⁷⁰Ge in the p3/2–f5/2–p1/2 shell model with a quadrupole force, spin 2

⁷⁰Ge is modelled as four protons and ten neutrons outside an inert ⁵⁶Ni core, in the finite basis of the orbits 1p3/2, 0f5/2 and 1p1/2 at ε = 0, 0.8 and 1.1 MeV. They interact only through the force −0.05 MeV·(r₁r₂/b²)² P₂(cos θ₁₂) between distinct nucleons, for oscillator orbitals of length b. Bound E, the lowest of the 777 levels with spin I = 2.

Bounds are rounded outwards (lower ones down, upper ones up). Gaps come from the printed numbers, and each set of other percentages is rounded to sum to 100%, counting any unlisted rest.

Diagonal elements of the interaction V, in MeV:
p3/2–p3/2, J = 0…3: −0.203, −0.041, 0.121, −0.041
p3/2–f5/2, J = 1…4: −0.174, 0.050, 0.101, −0.075 (T = 0) and −0.150, −0.004, 0.154, −0.041 (T = 1)
p3/2–p1/2, J = 1, 2: −0.203, −0.041 (T = 0) and 0.203, 0.041 (T = 1)
f5/2–f5/2, J = 0…5: −0.231, −0.152, −0.023, 0.096, 0.116, −0.083
f5/2–p1/2, J = 2, 3: 0.028, −0.140 (T = 0) and −0.028, 0.140 (T = 1)
p1/2–p1/2, J = 0, 1: 0, 0
Between J = 0 pairs in p3/2, f5/2, p1/2, V ≈ [−0.203, −0.049, −0.286; −0.049, −0.231, −0.242; −0.286, −0.242, 0].

Average over all determinants of protons (p3/2)⁴, neutrons (p3/2)⁴ (f5/2)⁶. Pair counts times means of the unrounded V, isospin 0 then 1, are 10·(−0.041) + 18·0.068 for p3/2–p3/2, 12·(−0.010) + 36·0.010 for p3/2–f5/2 and 15·0.046 for f5/2–f5/2. With Σε = 4.8, this centroid, taken without regard to spin, is 6.54.

H is the sum over 91 pairs of V + (ε₁ + ε₂)/13, whose lowest eigenvalues, with their (J, T), are at least −0.446 (0, 1), −0.426 (1, 0), −0.356 (1, 0), −0.290 (2, 0) and −0.271 (2, 1). So E ≥ 91·(−0.446) ≥ −40.59. By Yang's bound one pair state holds at most 14·12/(2·24) = 7/2 pairs, so filling the multiplets gives E ≥ (21/2)·(−0.446) + (21/2)·(−0.426) + (21/2)·(−0.356) + (35/2)·(−0.290) + 42·(−0.271) ≥ −29.36.

Minimizing ⟨H⟩ over two-body density matrices that obey necessary conditions gives a lower bound. Coupled to good angular momentum, the matrix has 63 entries, with ⟨I²⟩ = 6 (which fixes the spin only on average) and ⟨T²⟩ ≥ 12. D, Q and G require ⟨O†O⟩ ≥ 0 for O = aa, a†a† and a†a, and T1 and T2 require ⟨O†O + OO†⟩ ≥ 0 for a†a†a† and a†a†a, in blocks labelled by the rank and isospin of O. Where a row's optimum clearly violates a block not yet imposed, one is named. The last row gives up isospin averaging, to fix exactly Z = 4 valence protons.
conditions | blocks, largest size | E ≥ | gap | violated eigenvalue | time
D | 10, 5 | −25.43 | 16726% | G(1, 0): −11 | 30 ms
DQ | 20, 5 | −7.29 | 7179% | G(1, 0): −4.4 | 50 ms
DG | 22, 8 | 2.07 | 2253% | Q(2, 0): −0.23 | 70 ms
DQG | 32, 8 | 3.75 | 1368% | T2(1/2, 1/2): −0.22 | 90 ms
+T1 | 45, 22 | 5.04 | 689% | T2(1/2, 1/2): −0.087 | 0.2 s
+T2 | 60, 66 | 5.30 | 553% | – | 0.8 s
+sharp Z | 64, 130 | 6.05 | 158% | – | 13 s
From above, diagonalization (3,456 states, 0.6 s) gives 6.35. So 6.05 ≤ E ≤ 6.35 MeV, with the lower bound from the +sharp Z row, whose own certificate isn't printed. Gaps to that upper bound are shares of 0.19 MeV, the trial state's gain below the centroid.

In the trial state, the DQG certificate's squares make up its gap of 2.60 MeV (G 62%, Q 35%, D 3%). Of its 12 G blocks, these matter most. Listed, from unrounded values, are the lowest eigenvalue at the DQ optimum, the MeV lost if the block is dropped, its squares' value in the trial state, and the main transitions in its leading square (where that is well determined).
block | eigenvalue | loss | value | transitions
(1, 0) | −4.42 | 1.3 | 0.23 | 65% f5/2→p3/2, 25% p3/2→p3/2, 7% f5/2→f5/2
(3, 0) | −1.99 | 0.91 | 0.16 | 56% p1/2→f5/2, 24% f5/2→f5/2, 8% p3/2→f5/2
(2, 0) | −2.98 | 0.85 | 0.50 | 45% f5/2→p3/2, 21% f5/2→f5/2, 12% p1/2→p3/2
(0, 0) | 2.08 | 0.20 | 0.04 | –
(1, 1) | −1.25 | 0.17 | 0.51 | 37% f5/2→p3/2, 35% p1/2→p1/2, 16% f5/2→f5/2
(2, 1) | −0.65 | 0.038 | 0.11 | 57% p1/2→p3/2, 16% f5/2→p1/2, 14% f5/2→p3/2
(5, 0) | −0.79 | 0.0090 | 0.05 | 100% f5/2→f5/2

The orbits' occupations (uncertified), and the number of pairs in the fullest J = 0 isotriplet:
optimum | p3/2 | f5/2 | p1/2 | pairs
DQ | 5.00 | 7.50 | 1.50 | 26.83
DQG | 5.93 | 6.59 | 1.47 | 2.58
+T1 | 6.08 | 6.94 | 0.98 | 2.63
+T2 | 6.28 | 6.81 | 0.91 | 2.43
diagonalization | 6.47 | 6.72 | 0.81 | 2.05

With ⟨H⟩ ≤ 6.35 added, the last rung proves that the lowest state has, on average, 5.43 to 7.79 nucleons in p3/2, 5.42 to 7.97 in f5/2 and 0.12 to 1.65 in p1/2. So p3/2 holds at least 0.21 fewer than the 8 of simple filling.